Stark shift of 3-aminoisoxazole at 15 kV/cm

Treat 3-aminoisoxazole (SMILES Nc1ccon1) as a rigid rotor with principal axes a, b and c, ignoring nuclear spin and any torsion or inversion (whose tunnelling can average away a component of a real dipole). Its calculated dipole (B3LYP/def2-SVPD) is 1.29 D along the a axis, 2.99 D along the b axis and 0.93 D along the c axis. With no angular momentum about the field, a state is a function of the field's direction n = (x, y, z) in the frame (a, b, c). In GHz, with its rounded rotational constants, a coupling of 0.5034 per D·kV/cm and L = −i n×∇ on the unit sphere,

H = 9.38 L_x² + 3.67 L_y² + 2.65 L_z² − 9.7x − 22.6y − 7z.

Bound its lowest eigenvalue E, and how well 15 kV/cm orients the dipole. All claims are about this model, not about experiment.

Bounds, including derived ones and any figure marked "at least", are rounded outwards (lower ones down, upper ones up), and the field term's minimum is rounded down. Gaps and percentages come from the printed bounds.

The field term alone gives E ≥ −25.5705. To use the kinetic energy, take Barta's bound E ≥ min Hψ/ψ with ψ = exp(k·n). The linear part of this local energy is (6.32k_x − 9.7)x + (12.03k_y − 22.6)y + (13.05k_z − 7)z, and the rest is −9.38(n×k)_x² − 3.67(n×k)_y² − 2.65(n×k)_z². Cancelling the linear part, with k ≈ (1.53, 1.88, 0.536), proves E ≥ −44.4, worse than before. The better choice k = (0.54, 0.9, 0.27) has

Hψ/ψ ≈ −6.287x − 11.773y − 3.477z − 2.414x² + 2.576xy + 1.07xz − 1.457y² + 4.559yz − 8.668z².

Add 9.36(x² + y² + z² − 1), which is zero, and complete the squares:

6.946(x + 0.1854y + 0.07704z − 0.4526)² + 7.665(y + 0.2844z − 0.692)² + 0.0307(z + 0.4064)² − 14.458.

Done in exact fractions, this gives E ≥ −14.46.

From above, k = (0.77, 1.23, 0.36) has |⟨n⟩| = coth 2|k| − 1/(2|k|) = 0.670648, with |k| = 1.49513, and energy (0.670648/1.49513)(3.16·0.77² + 6.015·1.23² + 6.525·0.36² − 9.7·0.77 − 22.6·1.23 − 7·0.36). Hence E ≤ −11.64.

For a convergent ladder, keep the spherical harmonics up to J, and within the rest replace the field term by its minimum, about −25.5705. That lowers H and leaves only shell J + 1 coupled; higher shells lie above 2.65(J + 2)(J + 3) − 25.5705. At J = 0 the coupled levels solve E = −9.7²/[3(−19.25 − E)] − 22.6²/[3(−13.54 − E)] − 7²/[3(−12.52 − E)], and the bound is the least of all these.

J | lower | Ritz (upper) | gap/|E| | time
0 | −25 | 0 | 211% | 4 ms
1 | −14.5 | −10.2 | 36% | 5 ms
2 | −11.92 | −11.71 | 1.8% | 6 ms
3 | −11.8254 | −11.8202 | 0.044% | 5 ms
4 | −11.823795 | −11.823716 | 0.00067% | 7 ms
5 | −11.823777 | −11.823776 | 8.5×10⁻⁶% | 9 ms

So the exponentials miss E by 22% from below and 1.6% from above, and the ladder passes them at J = 2 and J = 2. Second-order perturbation theory, −(9.7²/6.32 + 22.6²/12.03 + 7²/13.05)/3 = −20.37, is too low by at least 8.5. Harmonic libration about the field, with quanta 11.83 and 20.91, gives half their sum less 25.5705, or −9.2, too high by at least 2.6. Taken alone, the dipole along a gives [−3.5822, −3.5821], the dipole along b gives [−9.4464, −9.4463] and the dipole along c gives [−1.1779, −1.1778]; their sum is too low by at least 2.3.

E is concave in the field, and its slope against the relative field is −√(9.7² + 22.6² + 7²)⟨cos⟩, for the angle between dipole and field. At 14.85 and 15.15 kV/cm it is at least −11.65231 and −11.9957, against at most −11.82377 midway. So (−11.65231 + 11.82377)/0.01 ≤ √(9.7² + 22.6² + 7²)⟨cos⟩ ≤ (−11.82377 + 11.9957)/0.01, and for 3-aminoisoxazole ⟨cos⟩ lies in [0.6705, 0.6724]. The last Ritz state has ⟨n⟩ = (0.34, 0.563, 0.164), uncertified, for a dipole along (0.379, 0.884, 0.274). The next eigenvalue of this H, 6.32 above E without a field, lies in [0.159344, 0.159362] by the last row's matrices, which is 11.9831 to 11.9832 above it.

Gaps and ratios use the printed bounds unless stated. Intermediate decimals and uncertified values are each rounded from full precision. The comparisons with E use the table's best bounds, which are tighter than the worked exponentials'.